Raising a lower bound one operator at a time: 6 electrons in 5 orbitals of aminocarbene with its C–H3 bond stretched to 1.85 Å

Aminocarbene (CH₃N, SMILES [CH]N), with its C–H3 bond stretched from 1.11 to 1.85 Å. Bond lengths in Å: C–N 1.30. We keep 6 electrons in 5 atom-centred combinations of RHF/cc-pVDZ orbitals, and freeze the other 10. They are 1 = sp(C), 2 = pz(C), 3 = pz(N), 4 = p(C→H3), 5 = s(H3).

Let a_p and b_p remove an up and a down electron from orbital p, and E_pq = a_p†a_q + b_p†b_q. Then H = Σ h_pq E_pq + ½ Σ (pq|rs) (E_pq E_rs − δ_qr E_ps) is defined by these rounded integrals, with h_pq = h_qp and (pq|rs) = (qp|rs) = (rs|pq). Any others are set to zero. That can drop small repulsion integrals, apart from their mean field, which we add to h. With that and the rounding, this H is only a model of the active space. Energies are in millihartree.
h11 = −2494, h22 = −2363, h33 = −2155, h44 = −2394, h55 = −1708, h14 = −110, h15 = −63, h23 = −116, h45 = −79
(11|11) = 648, (11|22) = 560, (11|33) = 296, (11|44) = 540, (11|55) = 258, (22|22) = 624, (22|33) = 350, (22|44) = 558, (22|55) = 268, (33|33) = 700, (33|44) = 340, (33|55) = 204, (44|44) = 641, (44|55) = 323, (55|55) = 637
(12|12) = 91, (13|13) = 2, (14|14) = 77, (15|15) = 2, (23|23) = 6, (24|24) = 38, (34|34) = 2, (45|45) = 9
(11|14) = −12, (11|15) = 8, (11|23) = −16, (11|45) = −24, (22|14) = 14, (22|15) = 5, (22|23) = −8, (22|45) = −22, (33|14) = −11, (33|15) = 3, (33|23) = −11, (33|45) = −9, (44|14) = 48, (44|15) = 5, (44|23) = −10, (44|45) = −17, (55|14) = 44, (55|15) = −9, (55|23) = −2, (55|45) = −4
(12|13) = −9, (12|24) = 19, (12|34) = −3, (13|24) = −3, (14|15) = −7, (14|23) = −4, (14|45) = 7, (24|25) = −2, (24|34) = −2

E₀ is the lowest energy of this finite-basis H for 6 electrons with total spin 0. ⟨H⟩ is linear in the moments γ_pq = ⟨E_pq⟩ and Γ(pq|rs) = ⟨E_pq E_rs⟩ − δ_qr γ_ps, the spin-free one- and two-electron reduced density matrices (RDMs). As H is real, we can take the state to be real, with γ_pq = γ_qp and Γ(pq|rs) = Γ(rs|pq) = Γ(qp|sr). Minimizing ⟨H⟩ over all values of the moments that meet a chosen set of necessary conditions is a semidefinite program, and gives a lower bound (the variational 2-RDM method, or bootstrap).

Our operators are the excitations E_pq, the triplet excitations M_pq = √6 b_p†a_q, the singlet pairs S_pq = b_q a_p + b_p a_q, the triplet pairs T_pq = √6 a_q a_p, the hole pairs S† and T†, and c_p = √2 a_p and c†. The square roots only clear fractions. Averaging a state over all directions of its spin leaves γ and Γ unchanged, so we always do so, for trial states too. Then γ and Γ determine the averages of our operators' products. Normal ordering gives
⟨E_pq†E_rs⟩ = δ_pr γ_qs + Γ(qp|rs)
⟨M_pq†M_rs⟩ = 3δ_pr γ_qs − Γ(qp|rs) − 2Γ(qs|rp)
⟨S_pq†S_rs⟩ = Γ(pr|qs) + Γ(ps|qr)
⟨T_pq†T_rs⟩ = Γ(pr|qs) − Γ(ps|qr)
For holes, add 2δ_pq w_rs + 2δ_rs w_pq − δ_ps w_rq − δ_rq w_ps to each Γ(pq|rs), where w = δ − γ.

The N-representability conditions that we impose are:
- Sum rules, two for the number of electrons and one for the total spin: Σ γ_pp = 6, Σ_r Γ(pq|rr) = 5γ_pq and Σ_r Γ(pr|rq) = −γ_pq.
- Box bounds: 0 ≤ γ_pp ≤ 2, 0 ≤ Γ(pp|qq) ≤ 4, and any other γ is within ±1 and Γ within ±2.
- ⟨A†A⟩ ≥ 0 for each single operator A above.
- The square O†O has ⟨O†O⟩ ≥ 0 for every real combination O of the operators in a chosen basis, so that their moment matrix ⟨A†B⟩ is positive semidefinite. It has a block for each type of operator, and the constant 1 counts as type E. Complete blocks give the P (S, T), Q (S†, T†) and G (E, M) conditions.

This H is small enough to diagonalize, so we do that first. To make a trial state, we take the main kets of the exact lowest state, and optimize and round their amplitudes. This trial state, which we don't normalize, gives an upper bound. In its kets, pq creates the singlet pair a_p†b_q† + a_q†b_p†, and pp creates a_p†b_p†.
ψ = 100|11 33 45⟩ + 72|11 33 55⟩ + 60|11 23 45⟩ + 51|11 33 44⟩ + 50|11 23 55⟩ + 27|11 23 44⟩ + 17|11 22 45⟩ + 16|11 22 55⟩ − 14|22 33 45⟩ − 10|22 33 55⟩ + 7|11 22 44⟩ − 7|15 33 44⟩ − 7|22 33 44⟩ − 7|33 44 55⟩ − 5|23 44 55⟩ + 3|11 24 35⟩ − 3|15 23 44⟩ − |14 23 55⟩
Its energy is U ≈ −8323.321, and its correlation energy, counted from the determinant of its most occupied natural orbitals, is 60. The orbitals hold 1.97, 0.47, 1.56, 0.88 and 1.13 electrons, each rounded separately. By the gap we mean U minus the lower bound, and by a gain or loss a rise or fall of the lower bound. We also solve with complete blocks beforehand, and use that bound and E₀ to judge our progress and decide when to stop.

We start from 73 operators, and add 7 by a quick search that, after each solve, takes the candidate with the highest estimated gain per operator. That gives this basis:
Complete blocks: c†
Block E: all but E13, E23, E31, E32, E33, E34, E35, E43 and E53
Block M: all but M33, M35 and M53
Block S: all but S13, S23, S33, S34 and S35
Block S†: all but S13†, S23†, S33†, S34† and S35†
Block T: all but T13, T23, T34 and T35
Block T†: all but T13†, T23†, T34† and T35†
Block c: all but c3
The bound is then −8343.34.

At each step we look for single operators or small groups that would rule out the current minimizer, and shortlist them, mainly by cheap estimates that use ψ. We try each candidate by solving again, and keep the one that raises the bound most per operator. Those that we show or work through are picked afterwards: the winner, and a sample that favours large gains and violations. Choices are made before rounding, and ties or very near ties are broken arbitrarily. Gains, losses and computed bounds follow from the rounded gaps, so a very small gain or loss shows as zero. Moments, matrix entries, weights and other diagnostics are each rounded from unrounded values, so they can disagree in the last digits, or show as zero when small. Numbers are computed in floating point unless they are called proved. Proved bounds are rounded outwards, and the windows between them come from the printed numbers, as do percentages. By the minimizer we mean the optimal moments, taken near their analytic centre if they aren't unique.

The dual solution is a certificate: it writes ⟨H⟩ as the bound plus nonnegative terms, such as weighted squares. A term's slack is its value in ψ, so the slacks add up to the gap and show where the bound, or ψ, falls short. In a tight certificate, an operator's square can therefore have a large weight only if the operator nearly annihilates ψ. A certificate's split into squares isn't unique, so squares that we quote in different places can come from different splits.

Step 1. The gap is 20.02. We try 24 candidates.
Terms with most slack, taking at most one from each block: the square of S33† with weight 67 has 5; the square of M31 + 0.56 M21 + 0.23 M34 + 0.1 M12 + … with weight 30 has 3.5.
The off-diagonal moments that lower the minimizer's energy most, relative to ψ, are γ23 = 0.829 (0.795 in ψ; coefficient −232 in ⟨H⟩, counting every term with this moment), Γ(12|21) = −0.51 (−0.44 in ψ; coefficient 91 in ⟨H⟩), Γ(22|45) = 0.51 (0.41 in ψ; coefficient −44 in ⟨H⟩) and γ15 = 0.015 (−0.013 in ψ; coefficient −126 in ⟨H⟩).
As a check, we then solve for each operator not yet in block E, with these gains: E13 → 0.00; E23 → 2.61; E31 → 0.00; E32 → 3.24; E33 → 0.00; E34 → 0.00; E35 → 0.00; E43 → 0.00; E53 → 0.00.
And for each not yet in block M: M33 → 0.00; M35 → 1.34; M53 → 0.00.
And for each not yet in block S†: S13† → 0.00; S23† → 2.38; S33† → 9.72; S34† → 0.15; S35† → 0.03.
And for each not yet in block T†: T13† → 0.00; T23† → 0.10; T34† → 0.00; T35† → 0.01.
The same check in blocks S and T gives only gains that round to zero.
The best of these is also the best of our candidates. We keep S33†, which puts a singlet pair into pz(N). To see why S33† and S22† go together, note that S33†|11 22 45⟩ = S22†|11 33 45⟩. These kets have amplitudes 17 and 100 in ψ, so they cancel in S33† − 0.17 S22†. Its square averages to 0.0017 in ψ, against 0.071 for S33† alone. The new certificate has S33† in the square of S33† − 0.16 S22† + 0.09 S11† + 0.05 S14† + …, with weight 174.

If a square averages to −v at the minimizer, forcing it up to zero should raise the bound by about kv²/2, where k is its stiffness. A new operator often gains more than that, since it allows other squares too. One extra solve gives the stiffness of every square: 1/k = gᵀ(∇²Φ)⁻¹g, where g is the gradient of that average with respect to the independent moments, and Φ = −μ Σ log det is the interior-point solver's barrier, summed over the blocks and scalar inequalities, at the central path's point with μ = gap/200.

Step 2. The gap is 10.30. We try 26 candidates, and show 7.
Off the diagonal, the energy is lowered most by Γ(14|55) = 0.00 (0.04 in ψ; coefficient 88 in ⟨H⟩), γ15 = 0.005 (−0.013 in ψ; coefficient −126 in ⟨H⟩), Γ(22|45) = 0.46 (0.41 in ψ; coefficient −44 in ⟨H⟩) and Γ(11|23) = 1.64 (1.59 in ψ; coefficient −32 in ⟨H⟩).
The minimizer has Γ(23|54) = 0.01 (0.76 in ψ; coefficient 0 in ⟨H⟩). For A = E55, B = E32 and C = E54,
⟨A†A⟩ = γ55 + Γ(55|55) = 1.56
⟨A†B⟩ = Γ(23|55) = 0.87, ⟨B†B⟩ = γ22 + Γ(23|32) = 0.89
⟨A†C⟩ = γ45 + Γ(45|55) = 1.40, ⟨B†C⟩ = Γ(23|54) = 0.01, ⟨C†C⟩ = γ44 + Γ(45|54) = 1.56
So O = A − 0.8B − 0.8C has ⟨O†O⟩ = −0.49, against 0.33 in ψ.
Adding E32 would give the enlarged matrix the lowest eigenvalue −0.37, whose eigenvector's square has stiffness 0.073, which suggests a gain of less than 0.01. It gains 1.26.
Other candidates:
add | lowest eigenvector of the enlarged matrix | eigenvalue −v | eigenvector's square in ψ | k | kv²/2 | gain
M35 | 0.6 M35 − 0.5 M24 − 0.5 M34 + 0.4 M25 + … | −0.55 | 0.068 | 0.043 | 0.01 | 0.83
M53 | 0.6 M42 − 0.5 M53 + 0.5 M52 − 0.4 M43 + … | −0.55 | 0.068 | 0.043 | 0.01 | 0.11
S33 | 0.8 S22 + 0.3 S14 + 0.3 S44 − 0.1 S33 + … | −0.029 | 0.042 | 910 | 0.38 | 0.43
S34, S35 | 0.6 S25 − 0.5 S24 + 0.5 S34 − 0.5 S35 + … | −0.14 | 0.017 | 0.45 | <0.01 | 0.00
S23† | 0.6 S23† + 0.6 S11† + 0.5 S22† + 0.3 S15† + … | −0.041 | 0.0054 | 0.45 | <0.01 | 1.29
T34† | 0.6 T34† + 0.6 T24† + 0.5 T25† − 0.1 T12† | −0.44 | 0.18 | 0.040 | <0.01 | 0.00
We keep S23†, which puts a singlet pair into pz(C) and pz(N). The operator S23† + 0.5 S22† puts an electron into the bonding combination of pz(N) and pz(C), φ3 + 0.5φ2 (where φ_p is orbital p), which already holds 1.97 electrons. So its square averages to only 0.028 in ψ, against 0.82 for S23† alone. The new certificate has S23† in the square of S23† + 0.81 S22† + 0.56 S11† − 0.49 S33† + …, with weight 36, and its cross terms with S23† supply −45 of the coefficient −232 of γ23 in ⟨H⟩.

Step 3. The gap is 9.01. We try 22 candidates, and show 9.
Terms with most slack: the square of E55 − 0.44 E54 + 0.37 E45 − 0.33 E44 + … with weight 169 has 1.7; the square of M42 + 0.9 M52 + 0.76 M12 + 0.66 M34 + … with weight 10 has 1.5; the square of S11† − 0.53 S33† + 0.45 S22† + 0.31 S23† + … with weight 77 has 0.9.
(a) The minimizer has γ22 = 0.490 (0.466 in ψ) and Γ(12|43) = 0.04 (0.00 in ψ; coefficient −6 in ⟨H⟩). For A = T23† and B = T14†,
⟨A†A⟩ = 6 − 3γ22 − 3γ33 + Γ(22|33) − Γ(23|32) = 0
⟨A†B⟩ = Γ(12|43) − Γ(13|42) = 0.054, ⟨B†B⟩ = 6 − 3γ11 − 3γ44 + Γ(11|44) − Γ(14|41) = 0.03
So O = A − 0.7B has ⟨O†O⟩ = −0.061, against 0.019 in ψ.
Adding T23† would give eigenvalue −0.069 and stiffness 62, so we expect 0.15. It gains 0.60.
(b) The minimizer has Γ(23|54) = 0.01 (0.76 in ψ; coefficient 0 in ⟨H⟩). For A = M25, B = M35 and C = M24,
⟨A†A⟩ = 3γ55 − 2Γ(22|55) − Γ(25|52) = 2.44
⟨A†B⟩ = −2Γ(23|55) − Γ(25|53) = −1.39, ⟨B†B⟩ = 3γ55 − 2Γ(33|55) − Γ(35|53) = 0.91
⟨A†C⟩ = 3γ45 − 2Γ(22|45) − Γ(24|52) = 1.91, ⟨B†C⟩ = −2Γ(23|54) − Γ(24|53) = −0.04, ⟨C†C⟩ = 3γ44 − 2Γ(22|44) − Γ(24|42) = 2.09
So O = A + B − 0.7C has ⟨O†O⟩ = −1.0, against 0.36 in ψ.
Adding M35 would give eigenvalue −0.59 and stiffness 0.037, so we expect 0.01. It gains 0.82.
(c) The minimizer has Γ(23|54) = 0.01 (0.76 in ψ; coefficient 0 in ⟨H⟩). For A = M42, B = M43 and C = M53,
⟨A†A⟩ = 3γ22 − 2Γ(22|44) − Γ(24|42) = 0.95
⟨A†B⟩ = 3γ23 − 2Γ(23|44) − Γ(24|43) = 1.41, ⟨B†B⟩ = 3γ33 − 2Γ(33|44) − Γ(34|43) = 2.48
⟨A†C⟩ = −2Γ(23|54) − Γ(24|53) = −0.04, ⟨B†C⟩ = −2Γ(33|45) − Γ(34|53) = −1.87, ⟨C†C⟩ = 3γ33 − 2Γ(33|55) − Γ(35|53) = 2.12
So O = A − B − 0.7C has ⟨O†O⟩ = −0.91, against 0.39 in ψ.
Adding M53 would give eigenvalue −0.53 and stiffness 0.038, so we expect 0.01. It gains 0.11.
Gains from other candidates: E32 → 0.80; E34 → 0.33; S23 → 0.14; S34 → 0.00; S34 and S35 → 0.00; T34† → 0.00.
We keep M35, which moves an electron from s(H3) to pz(N) and flips its spin. The operator M35 − 1.2 M34 takes an electron from the antibonding combination of s(H3) and p(C→H3), φ5 − 1.2φ4, which holds only 0.11 electrons. So its square averages to only 0.16 in ψ, against 0.81 for M35 alone. The new certificate has M35 in the square of M34 − 0.8 M35 + 0.28 M52 + 0.12 M42 + …, with weight 11, and its cross terms with M35 supply −55 of the coefficient −158 of γ45 in ⟨H⟩.

Step 4. The gap is 8.19. We try 17 candidates, and show 8.
(a) The minimizer has Γ(23|54) = 0.87 (0.76 in ψ; coefficient 0 in ⟨H⟩). For A = E32, B = E22, C = E44 and D = E54,
⟨A†A⟩ = γ22 + Γ(23|32) = 0.884
⟨A†B⟩ = Γ(22|23) = 0.126, ⟨B†B⟩ = γ22 + Γ(22|22) = 0.54
⟨A†C⟩ = Γ(23|44) = 0.682, ⟨B†C⟩ = Γ(22|44) = 0.388, ⟨C†C⟩ = γ44 + Γ(44|44) = 1.06
⟨A†D⟩ = Γ(23|54) = 0.875, ⟨B†D⟩ = Γ(22|45) = 0.436, ⟨C†D⟩ = Γ(44|45) = 0.329, ⟨D†D⟩ = γ44 + Γ(45|54) = 1.56
So O = A + 0.7B − 0.7C − 0.6D has ⟨O†O⟩ = −0.069, against 0.053 in ψ.
Adding E32 would give eigenvalue −0.056 and stiffness 350, so we expect 0.55. It gains 1.38.
(b) The minimizer has Γ(33|55) = 1.69 (1.74 in ψ) and γ23 = 0.802 (0.795 in ψ; coefficient −232 in ⟨H⟩). For A = T35† and B = T25†,
⟨A†A⟩ = 6 − 3γ33 − 3γ55 + Γ(33|55) − Γ(35|53) = 0.564
⟨A†B⟩ = −3γ23 + Γ(23|55) − Γ(25|53) = −1.065, ⟨B†B⟩ = 6 − 3γ22 − 3γ55 + Γ(22|55) − Γ(25|52) = 1.980
So O = A + 0.54B has ⟨O†O⟩ = −0.0088, against 0.035 in ψ.
Adding T35† would give eigenvalue −0.0074 and stiffness 430, so we expect 0.01. It gains 0.01.
(c) The minimizer has Γ(25|34) = 0.05 (0.00 in ψ; coefficient 0 in ⟨H⟩) and γ22 = 0.486 (0.466 in ψ). For A = T23† and B = T45†,
⟨A†A⟩ = 6 − 3γ22 − 3γ33 + Γ(22|33) − Γ(23|32) = 0
⟨A†B⟩ = Γ(24|35) − Γ(25|34) = −0.08, ⟨B†B⟩ = 6 − 3γ44 − 3γ55 + Γ(44|55) − Γ(45|54) = 0.01
So O = A + B has ⟨O†O⟩ = −0.15, against 0.002 in ψ.
Adding T23† would give eigenvalue −0.10 and stiffness 170, so we expect 0.85. It gains 0.87.
Gains from other candidates: E43 → 0.00; M53 → 0.55; S23 → 0.51; T23 → 0.02; T34† → 0.22.
We keep E32, which moves an electron from pz(C) to pz(N).

Step 5. The gap is 6.81. We try 15 candidates, and show 7.
Slack in each block or other part of the certificate, leaving out any that rounds to zero: single operators 0.1, E 2.0, M 2.6, S 0.5, S† 1.4, T† 0.2.
Off the diagonal, the energy is lowered most by Γ(14|55) = 0.005 (0.035 in ψ; coefficient 88 in ⟨H⟩), γ15 = 0.007 (−0.013 in ψ; coefficient −126 in ⟨H⟩), Γ(14|14) = −0.069 (−0.040 in ψ; coefficient 77 in ⟨H⟩) and Γ(24|42) = −0.27 (−0.21 in ψ; coefficient 38 in ⟨H⟩).
The minimizer has Γ(24|43) = −0.39 (−0.36 in ψ; coefficient −4 in ⟨H⟩) and Γ(24|42) = −0.27 (−0.21 in ψ; coefficient 38 in ⟨H⟩). For A = E34, B = E24, C = E42 and D = E52,
⟨A†A⟩ = γ44 + Γ(34|43) = 0.253
⟨A†B⟩ = Γ(24|43) = −0.393, ⟨B†B⟩ = γ44 + Γ(24|42) = 0.614
⟨A†C⟩ = Γ(24|34) = 0.030, ⟨B†C⟩ = Γ(24|24) = −0.031, ⟨C†C⟩ = γ22 + Γ(24|42) = 0.217
⟨A†D⟩ = Γ(25|34) = 0.037, ⟨B†D⟩ = Γ(24|25) = −0.028, ⟨C†D⟩ = Γ(24|52) = −0.222, ⟨D†D⟩ = γ22 + Γ(25|52) = 0.265
So O = A + 0.6B − 0.6C − 0.5D has ⟨O†O⟩ = −0.020, against 0.032 in ψ.
Adding E34 would give eigenvalue −0.013 and stiffness 820, so we expect 0.07. It gains 0.07.
Other candidates:
add | eigenvector | −v | in ψ | k | kv²/2 | gain
E23 | 0.7 E55 − 0.5 E22 − 0.3 E11 + 0.2 E23 + … | −0.016 | 0.012 | 3000 | 0.38 | 1.27
M53 | 0.7 M52 − 0.4 M13 − 0.4 M53 − 0.3 M24 + … | −0.047 | 0.042 | 330 | 0.36 | 0.40
S23 | 0.8 S22 + 0.5 S44 − 0.3 S23 − 0.3 S55 + … | −0.059 | 0.017 | 720 | 1.3 | 0.68
S35† | 0.9 S35† + 0.2 S25† − 0.2 S12† − 0.2 S24† | −0.013 | 0.014 | 2300 | 0.19 | 0.28
T23† | 0.7 T23† + 0.6 T45† + 0.3 T15† − 0.2 T14† | −0.070 | 0.0080 | 150 | 0.37 | 0.52
T34† | 0.9 T12† + 0.4 T34† − 0.2 T25† + … | −0.012 | 0.015 | 1000 | 0.07 | 0.07
We keep E23, which moves an electron from pz(N) to pz(C). The operator E23 − 1.9 E22 takes an electron from the antibonding combination of pz(N) and pz(C), φ3 − 1.9φ2, which holds only 0.05 electrons. So its square averages to only 0.35 in ψ, against 1.9 for E23 alone. The new certificate has E23 in the square of E22 + 0.71 E32 + 0.68 E11 − 0.17 E23 − 3.01 + …, with weight 134, and its cross terms with E23 supply −30 of the coefficient −32 of Γ(11|23) in ⟨H⟩.

Step 6. The gap is 5.54. We try 16 candidates, and show 8.
Terms with most slack: the square of M32 + 0.89 M11 + 0.74 M22 + 0.3 M55 + … with weight 34 has 0.9; the square of E55 − 0.81 E22 − 0.67 E44 + 1.31 + … with weight 83 has 0.7; the square of S11† + 0.21 S15† − 0.21 S33† + 0.19 S44† + … with weight 110 has 0.6.
(a) The minimizer has Γ(25|34) = 0.028 (0.003 in ψ; coefficient 0 in ⟨H⟩) and γ22 = 0.479 (0.466 in ψ). For A = T23† and B = T45†,
⟨A†A⟩ = 6 − 3γ22 − 3γ33 + Γ(22|33) − Γ(23|32) = 0
⟨A†B⟩ = Γ(24|35) − Γ(25|34) = −0.043, ⟨B†B⟩ = 6 − 3γ44 − 3γ55 + Γ(44|55) − Γ(45|54) = 0.00
So O = A + 0.9B has ⟨O†O⟩ = −0.077, against 0.0020 in ψ.
Adding T23† would give eigenvalue −0.060 and stiffness 180, so we expect 0.32. It gains 0.53.
(b) The minimizer has Γ(24|43) = −0.391 (−0.357 in ψ; coefficient −4 in ⟨H⟩) and Γ(24|42) = −0.28 (−0.21 in ψ; coefficient 38 in ⟨H⟩). For A = S12†, B = S34† and C = S24†,
⟨A†A⟩ = 2 − γ11 − γ22 + Γ(11|22) + Γ(12|21) = 0.008
⟨A†B⟩ = Γ(13|24) + Γ(14|23) = 0.0232, ⟨B†B⟩ = 2 − γ33 − γ44 + Γ(33|44) + Γ(34|43) = 0.356
⟨A†C⟩ = −γ14 + Γ(12|24) + Γ(14|22) = −0.0517, ⟨B†C⟩ = −γ23 + Γ(23|44) + Γ(24|43) = −0.514, ⟨C†C⟩ = 2 − γ22 − γ44 + Γ(22|44) + Γ(24|42) = 0.762
So O = A + 0.8B + 0.6C has ⟨O†O⟩ = −0.0082, against 0.027 in ψ.
Adding S34† would give eigenvalue −0.0091 and stiffness 4000, so we expect 0.17. It gains 0.23.
(c) The minimizer has Γ(35|53) = −0.933 (−0.89 in ψ; coefficient 0 in ⟨H⟩), Γ(12|53) = −0.023 (0.000 in ψ; coefficient 0 in ⟨H⟩), Γ(24|42) = −0.282 (−0.21 in ψ; coefficient 38 in ⟨H⟩), γ22 = 0.479, γ44 = 0.883, γ55 = 1.130, Γ(12|21) = −0.449, Γ(12|42) = −0.023 and Γ(24|53) = −0.345. For O = E35 + 0.7 E12 + 0.6 E24,
⟨O†O⟩ = [γ55 + Γ(35|53)] + 0.49[γ22 + Γ(12|21)] + 0.36[γ44 + Γ(24|42)] + 1.4Γ(12|53) + 1.2Γ(24|53) + 0.84Γ(12|42) = 0.197 + 0.015 + 0.216 − 0.032 − 0.414 − 0.019 = −0.037, against 0.049 in ψ.
Adding E35 would give eigenvalue −0.038 and stiffness 920, so we expect 0.66. It gains 0.63.
Gains from other candidates: E31 → 0.05; E34 → 0.05; E43 → 0.07; M53 → 0.28; S23 → 0.62.
We keep E35, which moves an electron from s(H3) to pz(N). Note that E35|11 23 55⟩ = −E24|11 33 45⟩. These kets have amplitudes 50 and 100 in ψ, so they cancel in E35 + 0.5 E24. Its square averages to 0.042 in ψ, against 0.24 for E35 alone. The new certificate has E35 in the square of E35 + 0.65 E12 + 0.53 E24 + 0.51 E42 + …, with weight 14.

Step 7. The gap is 4.91. We try 16 candidates, and show 7.
Off the diagonal, the energy is lowered most by Γ(14|55) = 0.007 (0.035 in ψ; coefficient 88 in ⟨H⟩), γ15 = 0.005 (−0.013 in ψ; coefficient −126 in ⟨H⟩), Γ(24|42) = −0.26 (−0.21 in ψ; coefficient 38 in ⟨H⟩) and Γ(14|14) = −0.060 (−0.040 in ψ; coefficient 77 in ⟨H⟩).
add | eigenvector | −v | in ψ | k | kv²/2 | gain
E13 | 0.7 E35 + 0.4 E13 + 0.3 E42 + 0.3 E24 + … | −0.0021 | 0.017 | 2100 | <0.01 | 0.01
S23 | 0.7 S22 + 0.6 S44 − 0.2 S23 − 0.2 S55 + … | −0.044 | 0.014 | 280 | 0.27 | 0.26
S33 | 0.7 S22 + 0.6 S44 − 0.2 S55 − 0.1 S33 + … | −0.026 | 0.020 | 400 | 0.14 | 0.15
S34† | 0.8 S12† + 0.4 S34† + 0.4 S24† + 0.1 S25† | −0.0078 | 0.0091 | 4400 | 0.13 | 0.20
S35† | 0.7 S35† − 0.6 S12† + 0.2 S25† − 0.1 S24† | −0.0049 | 0.0088 | 3200 | 0.04 | 0.04
T23† | 0.8 T23† − 0.6 T14† + 0.09 T15† + 0.06 T45† | −0.024 | 0.016 | 310 | 0.09 | 0.12
T35† | 0.7 T12† − 0.5 T35† − 0.4 T25† − 0.2 T24† | −0.0048 | 0.012 | 1600 | 0.02 | 0.02
We keep S23, which takes a singlet pair from pz(C) and pz(N). Note that S22|11 22 45⟩ = S23|11 23 45⟩. These kets have amplitudes 17 and 60 in ψ, so they cancel in S22 − 0.28 S23. Its square averages to 0.046 in ψ, against 0.11 for S22 alone. The new certificate has S23 in the square of S22 + 0.49 S44 − 0.32 S23 − 0.27 S45 + …, with weight 8.3, and its cross terms with S23 supply −11 of the coefficient −16 of Γ(22|23) in ⟨H⟩.

Step 8. The gap is 4.65. We try 16 candidates.
As a check, we then solve for each operator not yet in block E, with these gains: E13 → 0.00; E31 → 0.01; E33 → 0.00; E34 → 0.04; E43 → 0.02; E53 → 0.01.
And for each not yet in block M: M33 → 0.00; M53 → 0.02.
And for each not yet in block S: S13 → 0.00; S33 → 0.15; S34 → 0.00; S35 → 0.00.
And for each not yet in block S†: S13† → 0.01; S34† → 0.22; S35† → 0.02.
And for each not yet in block T†: T13† → 0.00; T23† → 0.14; T34† → 0.07; T35† → 0.04.
The best of these is also the best of our candidates. We keep S34†, which puts a singlet pair into pz(N) and p(C→H3). The operator S34† + 0.5 S24† puts an electron into the bonding combination of pz(N) and pz(C), φ3 + 0.5φ2, which already holds 1.97 electrons. So its square averages to only 0.022 in ψ, against 0.28 for S34† alone. The new certificate has S34† in the square of S12† + 0.36 S24† + 0.27 S34† + 0.15 S25†, with weight 48.

Step 9. The gap is 4.43. We try 15 candidates, and show 6.
add | eigenvector | −v | in ψ | k | kv²/2 | gain
E31, E34, E43 | 0.6 E42 + 0.5 E35 − 0.3 E34 + 0.3 E52 + … | −0.0077 | 0.012 | 950 | 0.03 | 0.04
E34, E43 | 0.6 E42 + 0.5 E35 + 0.4 E12 − 0.4 E34 + … | −0.0070 | 0.010 | 1300 | 0.03 | 0.04
E43 | 0.6 E42 + 0.5 E35 + 0.4 E12 − 0.2 E43 + … | −0.0045 | 0.016 | 2600 | 0.03 | 0.04
S33 | 0.7 S22 − 0.6 S23 + 0.3 S33 + 0.2 S44 + … | −0.013 | 0.010 | 3300 | 0.28 | 0.17
S35† | 0.8 S35† + 0.5 S34† + 0.3 S25† + 0.3 S24† + … | −0.010 | 0.0053 | 3800 | 0.19 | 0.19
T23† | 0.8 T23† + 0.6 T45† − 0.3 T14† + 0.06 T15† | −0.018 | 0.0044 | 230 | 0.04 | 0.06
We keep S35†, which puts a singlet pair into pz(N) and s(H3). The operator S35† + 0.5 S25† puts an electron into the bonding combination of pz(N) and pz(C), φ3 + 0.5φ2, which already holds 1.97 electrons. So its square averages to only 0.011 in ψ, against 0.16 for S35† alone. The new certificate has S35† in the square of S35† + 0.6 S34† + 0.39 S25† + 0.36 S24† + …, with weight 21, and its cross terms with S35† supply −25 of the coefficient −158 of γ45 in ⟨H⟩.

With 9 operators added, the bound is −8327.56 and the gap is 4.24. We stop here, because little is left to gain in this way.

To judge what completing one block would gain, we can add up kv²/2 over the negative eigenvectors that it would have at the last minimizer:
block | lowest eigenvalue | Σ kv²/2 | gain
E | −0.0070 | 0.03 | 0.08
M | −0.0063 | 0.04 | 0.07
S | −0.013 | 0.16 | 0.14
S† | −0.0014 | 0.01 | 0.02
T | 0.017 | 0 | 0.00
T† | −0.020 | 0.08 | 0.18
Completing every block, which gives all of P, Q and G, would leave a gap of 3.63. Adding the T1 and T2 conditions as well, ⟨O†O + OO†⟩ ≥ 0 for every cubic O, would leave 0.517.

To see which of the first 8 choices still matter, we take each out of the final basis in turn:
operators | gain when added | loss if removed now
S33† | 9.72 | 3.65
S23† | 1.29 | 0.87
M35 | 0.82 | 0.15
E32 | 1.38 | 1.95
E23 | 1.27 | 1.29
E35 | 0.63 | 0.16
S23 | 0.26 | 0.31
S34† | 0.22 | 0.39

The sum-of-squares certificate for the conditions that we chose, rounded to rational numbers and verified in exact arithmetic, proves E₀ ≥ −8327.56. These are some of its main squares:
weight | operator | slack
190 | E55 − 0.4 E54 + 0.29 E32 − 1.47 + … | 0.43
141 | S11† + 0.21 S14† + 0.18 S15† + 0.17 S22† + … | 0.39
137 | E22 + 0.71 E32 + 0.7 E44 − 2.84 + … | 0.45
50 | S55† + 0.69 S45† + 0.25 S44† + 0.08 S15† + … | 0.02
7.9 | M13 + 0.86 M31 + 0.72 M34 + 0.5 M21 + … | 0.24
6.6 | M22 − 0.65 M54 − 0.59 M23 + 0.4 M55 + … | 0.06

With the trial state, we have proved −8327.56 ≤ E₀ ≤ −8323.32, a window of 4.24, or 7.1% of ψ's correlation energy. Our earlier diagonalization gave E₀ ≈ −8323.80, so the lower bound is off by 3.76 and the upper by 0.48.